Ground-state bootstrap of an anharmonic well in a magnetic field

A spinless particle of unit mass and charge moves in ℝ³, with ħ = 1, in a uniform field B = 4 along z. H = ½(p − A)² + V, with A = ½B(−y, x, 0) and
  V = 2x² + 0.25x⁴ + 0.5y² + 0.1y⁴ + 2z² + 0.1z⁴ + 0.25x²y² + 0.25x²z² − yz².
Bound the ground energy E₀ on both sides.

Bounds, including those on V and trial energies, are rounded outwards (lower ones down, upper ones up). Widths, growth factors and percentages come from the printed numbers, and keep two significant digits.

Expanded,
  H = 0.5p_x² + 0.5p_y² + 0.5p_z² − 2xp_y + 2yp_x + 0.25x⁴ + 0.25x²y² + 0.25x²z² + 0.1y⁴ + 0.1z⁴ − yz² + 4x² + 2.5y² + 2z².
Means are averaged over the symmetries z → −z; x → −x with complex conjugation. The equations of motion are
  i[H, x] = p_x + 2y
  i[H, y] = p_y − 2x
  i[H, z] = p_z
  i[H, p_x] = 2p_y − x³ − 0.5xy² − 0.5xz² − 8x
  i[H, p_y] = −2p_x − 0.5x²y − 0.4y³ + z² − 5y
  i[H, p_z] = −0.5x²z − 0.4z³ + 2yz − 4z
and stationarity gives
  O = x: ⟨p_x⟩ + 2⟨y⟩ = 0
  O = p_y: −2⟨p_x⟩ − 0.5⟨x²y⟩ − 0.4⟨y³⟩ + ⟨z²⟩ − 5⟨y⟩ = 0
  O = xy: ⟨xp_y⟩ + ⟨yp_x⟩ − 2⟨x²⟩ + 2⟨y²⟩ = 0
  O = xp_x: ⟨p_x²⟩ + 2⟨xp_y⟩ + 2⟨yp_x⟩ − ⟨x⁴⟩ − 0.5⟨x²y²⟩ − 0.5⟨x²z²⟩ − 8⟨x²⟩ = 0
  O = yp_y: ⟨p_y²⟩ − 2⟨xp_y⟩ − 2⟨yp_x⟩ − 0.5⟨x²y²⟩ − 0.4⟨y⁴⟩ + ⟨yz²⟩ − 5⟨y²⟩ = 0
No operator lowers the ground energy, so ⟨O†[H, O]⟩ ≥ 0:
  O = x − iy: −⟨xp_y⟩ + ⟨yp_x⟩ + 2⟨x²⟩ + 2⟨y²⟩ + 1 ≥ 0
  O = p_x + ip_y: −2⟨p_x²⟩ − 2⟨p_y²⟩ + ⟨x³p_y⟩ − 0.5⟨x²yp_x⟩ + 0.5⟨xy²p_y⟩ + 0.5⟨xz²p_y⟩ − 0.4⟨y³p_x⟩ + ⟨z²p_x⟩ + 8⟨xp_y⟩ − 5⟨yp_x⟩ + 1.75⟨x²⟩ + 0.85⟨y²⟩ + 0.25⟨z²⟩ + 6.5 ≥ 0
  O = p_x − ip_y: 2⟨p_x²⟩ + 2⟨p_y²⟩ − ⟨x³p_y⟩ + 0.5⟨x²yp_x⟩ − 0.5⟨xy²p_y⟩ − 0.5⟨xz²p_y⟩ + 0.4⟨y³p_x⟩ − ⟨z²p_x⟩ − 8⟨xp_y⟩ + 5⟨yp_x⟩ + 1.75⟨x²⟩ + 0.85⟨y²⟩ + 0.25⟨z²⟩ + 6.5 ≥ 0
  O = p_x − ix: −⟨p_x²⟩ + 2⟨xp_y⟩ − 2⟨yp_x⟩ − ⟨x⁴⟩ − 0.5⟨x²y²⟩ − 0.5⟨x²z²⟩ − 6.5⟨x²⟩ + 0.25⟨y²⟩ + 0.25⟨z²⟩ + 4.5 ≥ 0
  O = p_z − iz: −⟨p_z²⟩ − 0.5⟨x²z²⟩ − 0.4⟨z⁴⟩ + 2⟨yz²⟩ + 0.25⟨x²⟩ − 3.4⟨z²⟩ − ⟨y⟩ + 2.5 ≥ 0
Products of x and p are Weyl-ordered.

The lowest Landau level and V ≥ −0.001, which a sum of squares proves, give E₀ ≥ 1.999. With mixed moments, H equals 3.49 + 0.2224x²z² + Σ v†Gv, where the positive pivots of G's Gaussian elimination show that it is a sum of squares:
  v = (ip_y, p_x, z², y², x², y, ix, 1), G = [0.5, 0.3916, −0.1096, 0.02063, 0.0258, 1.116, −1, −0.04229; 0.3916, 0.5, 0, 0, 0, 1, −1.429, 0; −0.1096, 0, 0.1, −0.02786, 0.0138, −0.1835, −0.0676, 0.014; 0.02063, 0, −0.02786, 0.1, 0.125, 0, 0.0127, −0.04381; 0.0258, 0, 0.0138, 0.125, 0.25, 0, 0.0159, −0.08159; 1.116, 1, −0.1835, 0, 0, 2.58762, −2.653, −0.05877; −1, −1.429, −0.0676, 0.0127, 0.0159, −2.653, 4.16318, −0.0261; −0.04229, 0, 0.014, −0.04381, −0.08159, −0.05877, −0.0261, 0.0471], pivots ≈ 0.50, 0.19, 0.038, 0.091, 0.027, 0.0017, 0.0056, 0.014
    v†Gv = 0.5p_x² + 0.5p_y² − 2xp_y + 2yp_x + 0.25x⁴ + 0.25x²y² + 0.0276x²z² + 0.1y⁴ − 0.05572y²z² + 0.1z⁴ − 0.367yz² + 4x² + 2.5y² + 0.028z² − 0.1588y − 2.4979
  v = (ip_z, yz, z), G = [0.5, −0.1588, 0.9921; −0.1588, 0.05572, −0.3165; 0.9921, −0.3165, 1.972], pivots ≈ 0.50, 0.0053, 0.0031
    v†Gv = 0.5p_z² + 0.05572y²z² − 0.633yz² + 1.972z² + 0.1588y − 0.9921
So E₀ ≥ 3.49.

By themselves, squares O†O with O above weight 2 add nothing, since their leading terms can't cancel. They count in the rows that impose both ⟨O†O⟩ ≥ 0 and ⟨O†[H, O]⟩ ≥ 0. The weights are 1 for x, y and z and 2 for each momentum. The table has the least and greatest ⟨H⟩ that the constraints allow, for all O up to a weight, from exactly checked semidefinite duals. The width between them is relative to E₀ − min V ≈ 3.55.

constraints | free moments | lower | upper | width | seconds
squares only | 24 | 3.512 | none | — | 0.03
both, weight 2 | 23 | 3.512 | 3.68 | 0.047 | 0.08
both, weight 3 | 63 | 3.550409 | 3.55125 | 2.4×10⁻⁴ | 0.4
both, weight 4 | 131 | 3.55049978 | 3.55050015 | 1.0×10⁻⁷ | 5

A trial state with 24 oscillator states a mode gives E₀ ≤ 3.55049986. With constraints left out at weight 3, each bound's distance from the opposite end of the best interval, [3.55049978, 3.55049986], grows by the factor in brackets:

restriction | lower | upper
momenta appear in no product | 3.5479 (×29) | 3.632 (×110)
no O above weight 2 mixes variables | 3.5493 (×13) | 3.570 (×26)
⟨O†[H, O]⟩ ≥ 0 only to weight 2, stationarity kept | 3.512 (×420) | 3.68 (×170)
⟨O†O⟩ only to weight 2 | 3.512 (×420) | 3.638 (×120)

With ⟨H⟩ at most the trial state's energy, the constraints bound other means, beside uncertified values.

mean of | certified at weight 3 | an optimum with squares only
L = xp_y − yp_x | [0.14144, 0.14239] | 0.16
x² + y² | [0.45414, 0.45467] | 0.47
y | [0.18041, 0.18085] | 0.18
x² − y² | [−0.15949, −0.15880] | −0.17
(x² + y²)² | [0.4280, 0.4306] | 0.26

The trial states (x + iy)ᵐ exp(−(x² + y²)/4v − z²/1) have energies
  m = 0: 0.25/v + 1.01875 + 6.5625v + 1.3v² ≤ 3.629 at v = 0.19
  m = 1: 0.5/v − 0.98125 + 13.125v + 3.9v² ≤ 4.285 at v = 0.19
At B = 0, weight 3 and a trial state put the ground energy in [2.62780, 2.62810], so the diamagnetic shift is in [0.922399, 0.922700]. Keeping the zero-field state adds B²⟨x² + y²⟩/8 ≈ 1.307, which is 42% above the shift's upper bound. In other fields, at weight 3:

B | E₀ | ⟨xp_y − yp_x⟩
2 | [2.8965, 2.8988] | [0.0742, 0.0768]
6 | [4.38038, 4.38077] | [0.2033, 0.2052]
8 | [5.28565, 5.28587] | [0.2644, 0.2660]